Weighted cluster bounds for the Hubbard model on a chain with triangles and five sites per cell at n = 7/5

Spin-½ electrons move on an infinite one-dimensional lattice with sites A, B, C, D and E in each cell. Each cell's bonds, with the far end's cell offset in brackets, are of four types:
  α: A–C, A–D
  β: B–C, C–E, B–D(1), E–D(1)
  γ: B–E
  δ: C–D
Coordination numbers are 2 for A, 3 for B and E, and 4 for C and D.

  H = −Σ_bonds t T_ij + Σ_sites U d_i,

with T_ij = Σ_σ (c†_iσ c_jσ + h.c.), n_i = n_i↑ + n_i↓ and d_i = n_i↑ n_i↓. Here t = 1 and U = 16. There are n = 7/5 electrons per site, or 7 per cell, and e is the ground-state energy per site. How well do clusters of 2 to 8 sites, and stars, bound e from below?

Bounds are rounded outwards (lower ones down, upper ones up), and levels are rounded down unless marked “about”; a tiny safety margin can shift even round values. Unless stated otherwise, gaps and percentages come from the printed numbers.

Single bonds. Sharing each site's terms equally among its bonds writes H − μ Σ n_i, with μ = 15.2, as a sum of two-site operators h.
  α, 2 per cell (1 = A, 2 = C): h = −T_12 + 8 d_1 + 4 d_2 − 7.6 n_1 − 3.8 n_2. With N = 0 to 4 electrons the lowest levels are 0, −5.7 − 0.1√461 ≥ −7.8471, −12.0492, −11.1 − 0.1√101 ≥ −12.1050 and −10.8.
  β, 4 per cell (1 = B, 2 = C): h = −T_12 + (16/3) d_1 + 4 d_2 − (76/15) n_1 − 3.8 n_2. The levels are 0, −133/30 − (1/30)√1261 ≥ −5.6171, −9.6146, −259/30 − (1/30)√901 ≥ −9.6339 and −8.4.
  γ, 1 per cell (1 = B, 2 = E): h = −T_12 + (16/3)(d_1 + d_2) − (76/15)(n_1 + n_2). The levels are 0, −91/15, −10.8, −163/15 and −9.6.
  δ, 1 per cell (1 = C, 2 = D): h = −T_12 + 4(d_1 + d_2) − 3.8(n_1 + n_2). The levels are 0, −4.8, −5.6 − 2√2 ≥ −8.4285, −8.4 and −7.2.
A cell has ⟨Σ n_i⟩ = 7, so e ≥ [2 × (−12.105) + 4 × (−9.6339) − 10.8667 − 8.4285 + 15.2 × 7]/5 ≥ 4.8718.

Stars. Give each site its own terms, with μ = 15.5, and half of each of its bonds. Its neighbours then enter through a single orbital 2, with hopping ½√(Σt²).
  A: Σt² = 2 × 1², so h = −√0.5 T_12 + 16 d_1 − 15.5 n_1, with lowest levels 0, −7.75 − 0.25√969 ≥ −15.5322, −16.3193, −16 and −15 for N = 0 to 4.
  B and E: Σt² = 3 × 1², so h = −√0.75 T_12 + 16 d_1 − 15.5 n_1, with lowest levels 0, −7.75 − 0.25√973 ≥ −15.5483, −16.5552, −15.25 − 0.25√13 ≥ −16.1514 and −15 for N = 0 to 4.
  C and D: Σt² = 4 × 1², so h = −T_12 + 16 d_1 − 15.5 n_1, with lowest levels 0, −7.75 − 0.25√977 ≥ −15.5643, −16.7574, −15.25 − 0.25√17 ≥ −16.2808 and −15 for N = 0 to 4.
So e ≥ [−16.3193 + 2 × (−16.5552) + 2 × (−16.7574) + 15.5 × 7]/5 = 5.1111.

Upper bounds come from trial states. Uncorrelated sites, filled at random so as to minimize just the on-site terms, have energy 6.4. A Hartree–Fock state (local spins up to 0.32, a net spin of 0.30 per site) gives e ≤ 5.60404. A matrix-product state of bond dimension 16 gives e ≤ 5.60404, with Sᶻ = 3/2 per cell. A gap is the distance from a lower bound to 5.60404, relative to the energy 6.4 − 5.60404 = 0.79596 gained over the uncorrelated sites.

Anderson's clusters. Averaging a ground state over the lattice's symmetries keeps its energy and gives equivalent terms equal means. The equivalent sites are B ~ E and C ~ D. So if a cluster operator h has the same total coefficient, for each type of term, as one cell of H − μ Σ n_i, then 5e − 7μ = ⟨h⟩, which is at least the lowest level λ of h over all sectors of particle number and Sᶻ. Each bound has its own best μ, and a cluster's means refer to a mixture of the lowest states of h with the right density. Several clusters (I, II, …) may share h, and then their λ add. In equal sharing, each of them counts once for every symmetric copy that it has per cell. The table gives the lower bound on e when each total is shared equally, and when the shares are optimized. Sites are named by position, so B1 is site B of cell 1.
row | sites | shape | bonds | largest sector | equal weights | optimized | gap | seconds
(a) | B0 C0 E0; A0 C0 D0 | triangle; triangle | 2β 1γ; 2α 1δ | 9 | 5.38831 | 5.39999 | 26% | <0.1
(b) | A0 B0 C0 E0; A0 B0 C0 D0 | triangle, one dangling site; triangle, one dangling site | 1α 2β 1γ; 2α 1β 1δ | 36 | 5.35955 | 5.45937 | 18% | 0.2
(c) | A0 B0 C0 D0; B0 C0 E0 D1 | triangle, one dangling site; two triangles | 2α 1β 1δ; 4β 1γ | 36 | 5.41016 | 5.53382 | 8.8% | 0.2
(d) | A0 B0 C0 D0 E0 | two triangles | 2α 2β 1γ 1δ | 100 | 5.45968 | 5.52227 | 10% | 0.1
(e) | A0 B0 C0 D0 E0 D1 | three triangles | 2α 4β 1γ 1δ | 400 | 5.56001 | 5.59203 | 1.5% | 0.5
(f) | B0 E0 A1 B1 C1 D1 E1 | three triangles | 2α 4β 2γ 1δ | 1225 | 5.54826 | 5.54826 | 7.0% | 0.5
(g) | A0 B0 C0 D0 E0 A1 D1 | three triangles, one dangling site | 3α 4β 1γ 1δ | 1225 | 5.54739 | 5.59311 | 1.4% | 2
(h) | A0 B0 C0 D0 E0 A1 C1 D1 | four triangles | 4α 4β 1γ 2δ | 4900 | 5.57503 | 5.59558 | 1.1% | 5
With equal weights (b), (f) and (g) each lose to some smaller cluster. Optimized, (e) with 6 sites beats every equal-weight row.

Number the sites as listed, from 1. Row (a) has bonds β 12 23, γ 13 in I and α 12 13, δ 23 in II. Its optimized weights, at μ = 17, round to
  h on I = −4(T_12 + T_23)/2 − T_13 + 32(d_1 + d_3)/2 + 16.5 d_2 − 34(n_1 + n_3)/2 − 16.5 n_2.
  h on II = −2(T_12 + T_13)/2 − T_23 + 16 d_1 + 15.5(d_2 + d_3)/2 − 17 n_1 − 17.5(n_2 + n_3)/2.
With 0, 1, 2, … electrons the lowest levels are about 0.00, −20.18, −38.11, −51.91, −54.500, −54.500, −52.50 on I; 0.00, −17.27, −27.53, −35.21, −37.500, −37.500, −37.500 on II. The proved minima give e ≥ [−54.50001 − 37.50001 + 17 × 7]/5 ≥ 5.39999.

Row (c) has bonds α 13 14, β 23, δ 34 in I and β 12 14 23 34, γ 13 in II. Its optimized weights, at μ = 16.41, round to
  h on I = −1.26 T_13 − 0.74 T_14 − 0.59 T_23 − T_34 + 16 d_1 + 9.26 d_2 + 11.62 d_3 + 1.94 d_4 − 16.41 n_1 − 9.19 n_2 − 11.84 n_3 − 2.54 n_4.
  h on II = −3.41(T_12 + T_14 + T_23 + T_34)/4 − T_13 + 22.74(d_1 + d_3)/2 + 18.44(d_2 + d_4)/2 − 23.63(n_1 + n_3)/2 − 18.44(n_2 + n_4)/2.
The levels are about 0.00, −16.80, −29.02, −38.15, −41.34, −42.556, −42.556, −42.34, −41.14 on I; 0.00, −13.50, −25.43, −34.36, −42.91, −44.644, −44.646, −44.09, −42.96 on II. The proved minima give e ≥ [−42.55601 − 44.64600 + 16.41 × 7]/5 ≥ 5.53359. A separate certificate, not shown, has less rounded coefficients, and its own minima over all particle numbers give 5.53382.

Row (e) has bonds α 13 14, β 23 26 35 56, γ 25, δ 34. Its optimized weights, at μ = 16.58, round to
  h = −1.38 T_13 − 0.62 T_14 − 2.52(T_23 + T_35)/2 − 1.48(T_26 + T_56)/2 − T_25 − T_34 + 16 d_1 + 32(d_2 + d_5)/2 + 23.08 d_3 + 2.72 d_4 + 6.2 d_6 − 16.58 n_1 − 33.16(n_2 + n_5)/2 − 23.44 n_3 − 3.2 n_4 − 6.52 n_6.
The levels are about 0.00, −24.23, −42.49, −58.93, −74.25, −80.88, −84.82, −87.02, −88.099, −88.101, −88.097, −87.57, −85.80. The proved minimum gives e ≥ [−88.10114 + 16.58 × 7]/5 ≥ 5.59177. A separate certificate with less rounded coefficients gives 5.59203.

Row (h) has bonds α 13 14 67 68, β 23 28 35 58, γ 25, δ 34 78. In its certificate, at μ = 16.6, h is the sum over rows of the coefficient times the average of the operators.
operators | equal share | mean at equal shares (uncertified) | optimized coefficient, rounded
T_ij on α bonds, total −2:
  T_13, T_68 | 1/2 | 0.44 | −1.39
  T_14, T_67 | 1/2 | 0.82 | −0.61
d_i on C and D, total 32:
  d_3, d_8 | 1/2 | 0.38 | 16.07
  d_4, d_7 | 1/2 | 0.41 | 15.93
n_i on C and D, total −33.2:
  n_3, n_8 | 1/2 | 1.37 | −16.72
  n_4, n_7 | 1/2 | 1.41 | −16.48
The terms that leave no choice add −4(T_23 + T_28 + T_35 + T_58)/4 − T_25 − (T_34 + T_78)/2 + 16(d_1 + d_6)/2 + 32(d_2 + d_5)/2 − 16.6(n_1 + n_6)/2 − 33.2(n_2 + n_5)/2.
The levels are about 0.00, −18.02, −34.11, −43.40, −52.64, −61.11, −69.51, −77.09, −84.40, −86.74, −87.79, −88.222, −88.221, −88.210, −88.225, −87.39, −86.00. The proved minimum gives e ≥ [−88.22461 + 16.6 × 7]/5 ≥ 5.59507. A separate certificate with less rounded coefficients gives 5.59558. Equal weights let ⟨T_14⟩ exceed ⟨T_13⟩ by 0.38, and the optimum brings both to about 0.60.

Reweighting (h) gains 0.02055, or 71% of its gap at equal weights. By the unrounded bounds of separate runs, reweighting only T_ij gives over 99% of that gain, only n_i gives 2% and only d_i gives 2%. Reweighting all but T_ij gives 12%, all but n_i gives over 99% and all but d_i gives over 99%.

The gap 0.00846 of (h) splits among the terms of H by the difference of their uncertified means:
term | coefficient per site | mean in the bound | in the best trial state | part of the gap
T_ij on α bonds | −0.4 | 0.60271 | 0.61598 | −0.00531
T_ij on β bonds | −0.8 | 0.41068 | 0.39437 | 0.01305
T_ij on γ bonds | −0.2 | 0.72112 | 0.73599 | −0.00297
T_ij on δ bonds | −0.2 | 0.45320 | 0.43438 | 0.00376
d_i on A | 3.2 | 0.45576 | 0.46960 | 0.04429
d_i on B and E | 6.4 | 0.36347 | 0.36800 | 0.02899
d_i on C and D | 6.4 | 0.40867 | 0.39720 | −0.07341
These approximate parts add up to 0.00840.

Result: 5.59558 ≤ e ≤ 5.60404, a gap of 1.1%. The lower bound comes from the separate certificate for row (h).